Cutting a C₂₁H₁₅ radical with four hexagons into fragments: lower bounds in the Hubbard model

The molecule is C₂₁H₁₅, with the SMILES [CH2]c1ccc2c(ccc3cccc(-c4ccccc4)c32)c1. Its 21 carbons, numbered in that order, have one π orbital each, and the 24 bonds are 1–2–…–19, 2–21, 5–20, 6–21, 9–20, 13–20 and 14–19. The Hamiltonian is H = −t Σ hᵢⱼ + U Σ nᵢ↑nᵢ↓, where hᵢⱼ = Σσ (c†ᵢσ cⱼσ + h.c.) hops along a bond. Here t = 1 and U = 6, so energies are in units of t.

We bound E₀, the lowest energy of this finite lattice model with 21 π electrons, using interacting pieces of at most six atoms.

Bounds are rounded outwards (lower ones down, upper ones up). Gaps and percentages come from the printed numbers.

From above, the best determinant found gives −7.703 and a matrix-product state of bond dimension 300 gives E₀ ≤ −9.764, with a hopping energy of −18.1. For a lower bound, put xᵢ = nᵢ − 1 and qᵢ = xᵢ²/2. Since Σxᵢ = 0, the on-site terms equal 6Σqᵢ. If H is cut into pieces, E₀ is at least the sum of their lowest eigenvalues, each taken over all electron numbers N and spins S (Anderson's bound).

Start with the stars (an atom and its neighbours). A piece that lies inside a larger one is dropped. Each term is shared equally among those of the 20 pieces that contain it. Like pieces share a row.

piece | how many | N, S | energy ≥
−h₁₂ − (1/2)(h₂₃ + h₂,₂₁) + 6q₁ + 2(q₂ + q₃ + q₂₁) | 1 | 4, 1 | −1.1116
−(1/2)(h₂₃ + h₃₄) + 2(q₂ + q₃ + q₄) | 5 | 3, 1/2 | −0.6181
−(1/2)(h₂,₂₁ + h₆,₂₁) + 2(q₂ + q₂₁) + (3/2)q₆ | 8 | 3, 1/2 | −0.6500
−(1/2)(h₄₅ + h₅₆ + h₅,₂₀) + 2q₄ + (3/2)(q₅ + q₆ + q₂₀) | 2 | 4, 1 | −0.9391
−(1/2)(h₅₆ + h₆₇ + h₆,₂₁) + (3/2)(q₅ + q₆) + 2(q₇ + q₂₁) | 3 | 4, 1 | −0.9086
−(1/2)(h₅,₂₀ + h₉,₂₀ + h₁₃,₂₀) + (3/2)(q₅ + q₉ + q₁₃ + q₂₀) | 1 | 4, 1 | −0.9691

So E₀ ≥ −1.1116 − 5×0.6181 − 8×0.6500 − 2×0.9391 − 3×0.9086 − 0.9691 = −14.9752. The pieces' ground states disagree: ⟨h₂₃⟩ is 0.68 in {1, 2, 3, 21} but 1.05 in {2, 3, 4} (the symmetry-averaged trial state has 0.65), and ⟨q₂₀⟩ is 0.069 in {4, 5, 6, 20} but 0.152 in {5, 9, 13, 20} (the trial state has 0.080). Moving a little of a term to the piece where it contributes the higher energy raises the sum.

The next table tunes the shares, then adds a free-electron piece that spans the whole graph (its minimum is −Σ|one-electron levels|), and then lets overlapping pieces trade terms Sᵢ·Sⱼ, xᵢxⱼ and longer hops that cancel in the sum. A linking piece is a bond that those rings miss, with its neighbours if that makes at most six.

pieces | how many | atoms in each | equal | tuned | free piece | trades | gap/hopping energy | seconds
bonds | 24 | 2 | −26.10 | −25.92 | −21.61 | −21.61 | 65% | 3.8
stars | 20 | 3–4 | −14.98 | −12.34 | −12.34 | −12.20 | 13% | 7.6
connected triples | 34 | 3 | −16.59 | −14.48 | −14.48 | −14.40 | 26% | 11
hexagons with linking pieces | 6 | 4–6 | −13.01 | −12.01 | −12.01 | −11.87 | 12% | 24
connected sets of four | 55 | 4 | −16.14 | −11.89 | −11.89 | −11.51 | 9.6% | 73
bonds with all their neighbours | 23 | 4–6 | −14.33 | −11.37 | −11.37 | −11.07 | 7.2% | 81

For the bonds with all their neighbours, the three steps remove 65%, 0% and 7% of the equal shares' gap. The connected sets of four end above the hexagons with linking pieces, although the latter have up to six atoms.

Here is a whole certificate on the hexagons with linking pieces, with the shares from the column “tuned” rounded. A piece's slack is its mean in the trial state less its bound.

piece | copies | N, S | energy ≥ | slack
−h₁₂ − 0.6h₂₃ − 0.5h₂,₂₁ + 6q₁ + 6.1q₂ + 0.6q₃ − 0.1q₂₁ | 1 | 4, 1 | −0.929 | 0.098
−0.4(h₂₃ + h₅₆) − 0.5h₂,₂₁ − (h₃₄ + h₄₅ + h₆,₂₁) − 0.1q₂ + 5.4q₃ + 6q₄ + 2.4q₅ + 3.1q₆ + 6.1q₂₁ | 1 | 6, 0 | −2.280 | 0.493
−0.6h₅₆ − (h₅,₂₀ + h₆₇ + h₇₈ + h₈₉) − 0.8h₉,₂₀ + 3.6q₅ + 2.9q₆ + 6(q₇ + q₈) + 3.4q₉ + 4.2q₂₀ | 1 | 6, 0 | −2.964 | 0.933
−(h₉,₁₀ + h₁₀,₁₁ + h₁₁,₁₂) − 0.2h₉,₂₀ − 0.5h₁₂,₁₃ + 2.6q₉ + 6(q₁₀ + q₁₁) + 6.1q₁₂ − 0.1q₁₃ + 0.1q₂₀ | 1 | 6, 0 | −1.802 | 0.220
−0.5h₁₂,₁₃ − (h₁₃,₁₄ + h₁₃,₂₀) − 0.4(h₁₄,₁₅ + h₁₄,₁₉) − 0.1q₁₂ + 6.1q₁₃ + 5.6q₁₄ + 0.4(q₁₅ + q₁₉) + 1.7q₂₀ | 1 | 5, 1/2 or 7, 1/2 | −1.624 | 0.445
−0.6(h₁₄,₁₅ + h₁₄,₁₉) − (h₁₅,₁₆ + h₁₆,₁₇ + h₁₇,₁₈ + h₁₈,₁₉) + 0.4q₁₄ + 5.6(q₁₅ + q₁₉) + 6(q₁₆ + q₁₇ + q₁₈) | 1 | 6, 0 | −2.429 | 0.076

So E₀ ≥ −0.929 − 2.280 − 2.964 − 1.802 − 1.624 − 2.429 = −12.028. The slacks add up to 2.265, which is this certificate's gap up to rounding, and 41% of that lies in the piece on {5, 6, 7, 8, 9, 20}. The best entry in the table of all the cuts gives −11.07 ≤ E₀ ≤ −9.764.